A sum of squares for free fermions on an infinite decorated chain of three sites per cell

The c are fermion operators, and n = c†c. The number of particles is free. H is the sum of h over all shifts of the site numbers by multiples of 3. Enclose the ground-state energy per cell, e₀, for
  (a) h = 2n₁ + 2n₃ − (2c†₁c₂ + c†₁c₄ + c†₁c₅ + c†₂c₃ + h.c.)
  (b) h = n₂ + n₃ + (c†₁c₂ − 3c†₁c₄ + c†₁c₅ − 3c†₂c₃ + h.c.)

Bounds are rounded outwards (lower ones down, upper ones up). Percentages come from the rounded numbers as printed.

(a) The aim is to write the energy as a constant plus squares A†A, whose means cannot be negative. H is unchanged by complex conjugation and shifts. Average the ground state over the group that these generate, and write ≃ between operators that then have equal means. Then h ≃ 2n₁ + 2n₃ − 4c†₁c₂ − 2c†₁c₄ − 2c†₁c₅ − 2c†₂c₃. Take
  A₁ = 6c₁ − 3c₂ − 2c₅
    A₁†A₁ = 36n₁ + 9n₂ + 4n₅ − (18c†₁c₂ + 12c†₁c₅ − 6c†₂c₅ + h.c.) ≃ 36n₁ + 13n₂ − 36c†₁c₂ − 24c†₁c₅ + 12c†₂c₅
  A₂ = c₂ − 2c₃
    A₂†A₂ = n₂ + 4n₃ − (2c†₂c₃ + h.c.) ≃ n₂ + 4n₃ − 4c†₂c₃
  A₃ = 3c₁ − c₂ − 2c₄
    A₃†A₃ = 9n₁ + n₂ + 4n₄ − (3c†₁c₂ + 6c†₁c₄ − 2c†₂c₄ + h.c.) ≃ 13n₁ + n₂ − 6c†₁c₂ − 12c†₁c₄ + 4c†₂c₄
  A₄ = 2c†₁ + c†₂ + 3c†₄ + 4c†₅
    A₄†A₄ = 30 − 4n₁ − n₂ − 9n₄ − 16n₅ − (2c†₁c₂ + 6c†₁c₄ + 8c†₁c₅ + 3c†₂c₄ + 4c†₂c₅ + 12c†₄c₅ + h.c.) ≃ 30 − 13n₁ − 17n₂ − 28c†₁c₂ − 12c†₁c₄ − 16c†₁c₅ − 6c†₂c₄ − 8c†₂c₅
Let W = 5A₁†A₁ + 60A₂†A₂ + 12A₃†A₃ + 8A₄†A₄, and compare it with the energy term by term:
operator | coefficient in W | in 120h
c†₁c₂ | 5·(−36) + 12·(−6) + 8·(−28) = −476 | −480
c†₁c₄ | 12·(−12) + 8·(−12) = −240 | −240
c†₁c₅ | 5·(−24) + 8·(−16) = −248 | −240
c†₂c₃ | 60·(−4) = −240 | −240
n₁ | 5·36 + 12·13 + 8·(−13) = 232 | 240
n₃ | 60·4 = 240 | 240
n₂ | 5·13 + 60 + 12 + 8·(−17) = 1 | 0
c†₂c₅ | 5·12 + 8·(−8) = −4 | 0
c†₂c₄ | 12·4 + 8·(−6) = 0 | 0
1 | 8·30 = 240 | 0
So 120h ≃ W − 240 + 8n₁ − n₂ − 4c†₁c₂ + 8c†₁c₅ + 4c†₂c₅. As ⟨W⟩ ≥ 0 and products of n's have means in [0, 1] and the other terms in [−½, ½], e₀ ≥ (−240 − 1 − 2 − 4 − 2)/120 = −2.075.

For an upper bound, take the state (unnormalized; a ket lists its sites' occupations, and its own creation operators stand in the order of those sites), repeated every three sites:
  4|100⟩ + 7|010⟩ + 2|001⟩ on sites 1, 2 and 3, with ⟨c†₁c₂⟩ = 28/69, ⟨c†₂c₃⟩ = 14/69, ⟨n₁⟩ = 16/69, ⟨n₃⟩ = 4/69
The blocks are created one after another. Between two of them, hopping has mean 0, and densities are independent. This gives −4·(28/69) − 2·(14/69) = −140/69 from the hopping and 2·(16/69) + 2·(4/69) = 40/69 from the site terms. So ⟨h⟩ = −100/69 ≤ −1.4492.

Hence −2.075 ≤ e₀ ≤ −1.4492, a gap of 31% of the energy that the trial state gains by hopping (2.029). A ring of 12 sites gives −1.748 (uncertified).

(b) Average as before. Then h ≃ n₂ + n₃ + 2c†₁c₂ − 6c†₁c₄ + 2c†₁c₅ − 6c†₂c₃. Take
  A₁ = c₁ + c₄ + 4c₅ − 4c₆
    A₁†A₁ = n₁ + n₄ + 16n₅ + 16n₆ + (c†₁c₄ + 4c†₁c₅ − 4c†₁c₆ + 4c†₄c₅ − 4c†₄c₆ − 16c†₅c₆ + h.c.) ≃ 2n₁ + 16n₂ + 16n₃ + 8c†₁c₂ − 8c†₁c₃ + 2c†₁c₄ + 8c†₁c₅ − 8c†₁c₆ − 32c†₂c₃
  A₂ = 4c₁ − 5c₄ + 3c₇
    A₂†A₂ = 16n₁ + 25n₄ + 9n₇ − (20c†₁c₄ − 12c†₁c₇ + 15c†₄c₇ + h.c.) ≃ 50n₁ − 70c†₁c₄ + 24c†₁c₇
  A₃ = 2c†₁ + 2c†₄ − c†₅ − c†₆ + c†₇
    A₃†A₃ = 11 − 4n₁ − 4n₄ − n₅ − n₆ − n₇ − (4c†₁c₄ − 2c†₁c₅ − 2c†₁c₆ + 2c†₁c₇ − 2c†₄c₅ − 2c†₄c₆ + 2c†₄c₇ + c†₅c₆ − c†₅c₇ − c†₆c₇ + h.c.) ≃ 11 − 9n₁ − n₂ − n₃ + 4c†₁c₂ + 4c†₁c₃ − 12c†₁c₄ + 4c†₁c₅ + 4c†₁c₆ − 4c†₁c₇ − 2c†₂c₃ + 2c†₂c₄ + 2c†₃c₄
  A₄ = 3c†₂ + 3c†₃ + c†₄
    A₄†A₄ = 19 − 9n₂ − 9n₃ − n₄ − (9c†₂c₃ + 3c†₂c₄ + 3c†₃c₄ + h.c.) ≃ 19 − n₁ − 9n₂ − 9n₃ − 18c†₂c₃ − 6c†₂c₄ − 6c†₃c₄
Let W = 3A₁†A₁ + A₂†A₂ + 6A₃†A₃ + 2A₄†A₄:
operator | in W | in 24h
c†₁c₂ | 3·8 + 6·4 = 48 | 48
c†₁c₄ | 3·2 − 70 + 6·(−12) = −136 | −144
c†₁c₅ | 3·8 + 6·4 = 48 | 48
c†₂c₃ | 3·(−32) + 6·(−2) + 2·(−18) = −144 | −144
n₂ | 3·16 + 6·(−1) + 2·(−9) = 24 | 24
n₃ | 3·16 + 6·(−1) + 2·(−9) = 24 | 24
n₁ | 3·2 + 50 + 6·(−9) + 2·(−1) = 0 | 0
c†₁c₆ | 3·(−8) + 6·4 = 0 | 0
c†₁c₃ | 3·(−8) + 6·4 = 0 | 0
c†₁c₇ | 24 + 6·(−4) = 0 | 0
c†₂c₄ | 6·2 + 2·(−6) = 0 | 0
c†₃c₄ | 6·2 + 2·(−6) = 0 | 0
1 | 6·11 + 2·19 = 104 | 0
So 24h ≃ W − 104 − 8c†₁c₄. Thus e₀ ≥ (−104 − 4)/24 = −9/2 = −4.5.

For an upper bound, take the product, repeated every six sites:
  3|1010⟩ + 3|1001⟩ + 3|0110⟩ + 3|0101⟩ − |0011⟩ on sites 4, 7, 8 and 9, with ⟨c†₇c₈⟩ = ⟨c†₄c₈⟩ = −3/37, ⟨c†₈c₉⟩ = ⟨c†₄c₇⟩ = 18/37, ⟨n₈⟩ = ⟨n₉⟩ = 19/37
  |10⟩ + |01⟩ on sites 5 and 6, with ⟨c†₅c₆⟩ = ⟨n₅⟩ = ⟨n₆⟩ = 1/2
For two cells, this gives 4·(−3/37) − 12·(18/37) − 6·(1/2) = −339/37 from the hopping and 2·(19/37) + 2·(1/2) = 75/37 from the site terms. So per cell ⟨h⟩ = −132/37 ≤ −3.5675.

Hence −4.5 ≤ e₀ ≤ −3.5675, a gap of 20% of the energy that the trial state gains by hopping (4.581 per cell). A ring of 12 sites gives −3.770.